Kambe's coupling scheme for a Heisenberg magnet on two tetrahedra that share an edge

Site i has spin sᵢ and spin vector Sᵢ (ħ = 1). Find the lowest eigenvalue E₀, and the fields h at which the magnetization jumps when −hΣᵢ Sᵢᶻ is added, for
  (a) H = 5S₁·S₂ + S₁·S₅ + S₁·S₆ + S₂·S₅ + S₂·S₆ − 2S₃·S₄ + S₃·S₅ + S₃·S₆ + S₄·S₅ + S₄·S₆ + S₅·S₆, with all spins 1
  (b) H = −S₁·S₂ + 3S₁·S₅ + 3S₁·S₆ + 3S₂·S₅ + 3S₂·S₆ + 4S₃·S₄ + 3S₃·S₅ + 3S₃·S₆ + 3S₄·S₅ + 3S₄·S₆ + 6S₅·S₆, with all spins 1/2
  (c) H = S₁·S₂ + 2S₁·S₅ + 2S₁·S₆ + 2S₂·S₅ + 2S₂·S₆ + 5S₃·S₄ + 2S₃·S₅ + 2S₃·S₆ + 2S₄·S₅ + 2S₄·S₆ − 2S₅·S₆, with spin 1 on sites 1, 2, 3 and 4; 1/2 on sites 5 and 6
  (d) H = 4S₁·S₂ + 3S₁·S₅ + 3S₁·S₆ + 3S₂·S₅ + 3S₂·S₆ + 6S₃·S₄ + 3S₃·S₅ + 3S₃·S₆ + 3S₄·S₅ + 3S₄·S₆ + 3S₅·S₆, with spin 1 on sites 1, 2, 3 and 4; 1/2 on sites 5 and 6

(a) Let A = S₁ + S₂, B = S₃ + S₄, C = A + B, D = S₅ + S₆, S = C + D. Then
  H = 5S₁·S₂ − 2S₃·S₄ + S₅·S₆ + C·D = (5/2)A² − B² − (1/2)C² + (1/2)S² − 8.
These squares commute, a group of spin p has the square p(p + 1), and only the triangle rule ties their spins. For each spin of each group, keep the least sum of the terms within it, with the spins of its two parts that reach it:
  For A, spin 0 gives 0; 1 gives 5; 2 gives 15
  For B, spin 0 gives 0; 1 gives −2; 2 gives −6
  For C, spin 0 from (0, 0) gives 0; 1 from (0, 1) gives −2 − 1 = −3; 2 from (0, 2) gives −6 − 3 = −9; 3 from (1, 2) gives 5 − 6 − 6 = −7; 4 from (2, 2) gives 15 − 6 − 10 = −1
  For D, spin 0 gives 0; 1 gives 0; 2 gives 0
  For S, spin 0 from (2, 2) gives −9; 1 from (2, 1) gives −9 + 1 = −8; 2 from (2, 0) gives −9 + 3 = −6; 3 from (2, 1) gives −9 + 6 = −3; 4 from (2, 2) gives −9 + 10 = 1; 5 from (3, 2) gives −7 + 15 = 8; 6 from (4, 2) gives −1 + 21 = 20

So E₀ = −9 − 8 = −17, at total spin 0. Minimizing each square separately would give −24, 41% too low. The slopes of the lower convex hull of the last line are the fields: the magnetization jumps to 1 at h = 1, to 2 at h = 2, to 3 at h = 3, to 4 at h = 4, to 5 at h = 7 and to 6 at h = 12.

(b) With the same groups,
  H = −S₁·S₂ + 4S₃·S₄ + 6S₅·S₆ + 3C·D = −(1/2)A² + 2B² − (3/2)C² + (3/2)D² + (3/2)S² − 27/4.
The least partial sums are
  For A, spin 0 gives 0; 1 gives −1
  For B, spin 0 gives 0; 1 gives 4
  For C, spin 0 from (0, 0) gives 0; 1 from (1, 0) gives −1 − 3 = −4; 2 from (1, 1) gives −1 + 4 − 9 = −6
  For D, spin 0 gives 0; 1 gives 3
  For S, spin 0 from (1, 1) gives −4 + 3 = −1; 1 from (1, 0) gives −4 + 3 = −1; 2 from (2, 0) gives −6 + 9 = 3; 3 from (2, 1) gives −6 + 3 + 18 = 15

So E₀ = −1 − 27/4 = −31/4, at total spin 0 or 1. Minimizing each square separately would give −67/4, 116% too low. The magnetization jumps to 2 at h = 4 and to 3 at h = 12.

(c) With the same groups,
  H = S₁·S₂ + 5S₃·S₄ − 2S₅·S₆ + 2C·D = (1/2)A² + (5/2)B² − C² − 2D² + S² − 21/2.
The least partial sums are
  For A, spin 0 gives 0; 1 gives 1; 2 gives 3
  For B, spin 0 gives 0; 1 gives 5; 2 gives 15
  For C, spin 0 from (0, 0) gives 0; 1 from (1, 0) gives 1 − 2 = −1; 2 from (2, 0) gives 3 − 6 = −3; 3 from (2, 1) gives 3 + 5 − 12 = −4; 4 from (2, 2) gives 3 + 15 − 20 = −2
  For D, spin 0 gives 0; 1 gives −4
  For S, spin 0 from (1, 1) gives −1 − 4 = −5; 1 from (2, 1) gives −3 − 4 + 2 = −5; 2 from (3, 1) gives −4 − 4 + 6 = −2; 3 from (3, 1) gives −4 − 4 + 12 = 4; 4 from (3, 1) gives −4 − 4 + 20 = 12; 5 from (4, 1) gives −2 − 4 + 30 = 24

So E₀ = −5 − 21/2 = −31/2, at total spin 0 or 1. Minimizing each square separately would give −69/2, 123% too low. The magnetization jumps to 2 at h = 3, to 3 at h = 6, to 4 at h = 8 and to 5 at h = 12.

(d) With the same groups,
  H = 4S₁·S₂ + 6S₃·S₄ + 3S₅·S₆ + 3C·D = 2A² + 3B² − (3/2)C² + (3/2)S² − 89/4.
The least partial sums are
  For A, spin 0 gives 0; 1 gives 4; 2 gives 12
  For B, spin 0 gives 0; 1 gives 6; 2 gives 18
  For C, spin 0 from (0, 0) gives 0; 1 from (1, 0) gives 4 − 3 = 1; 2 from (1, 1) gives 4 + 6 − 9 = 1; 3 from (2, 1) gives 12 + 6 − 18 = 0; 4 from (2, 2) gives 12 + 18 − 30 = 0
  For D, spin 0 gives 0; 1 gives 0
  For S, spin 0 from (0, 0) gives 0; 1 from (0, 1) gives 3; 2 from (3, 1) gives 9; 3 from (3, 0) gives 18; 4 from (3, 1) gives 30; 5 from (4, 1) gives 45

So E₀ = −89/4, at total spin 0. Minimizing each square separately would give −209/4, 135% too low. The magnetization jumps to 1 at h = 3, to 2 at h = 6, to 3 at h = 9, to 4 at h = 12 and to 5 at h = 15.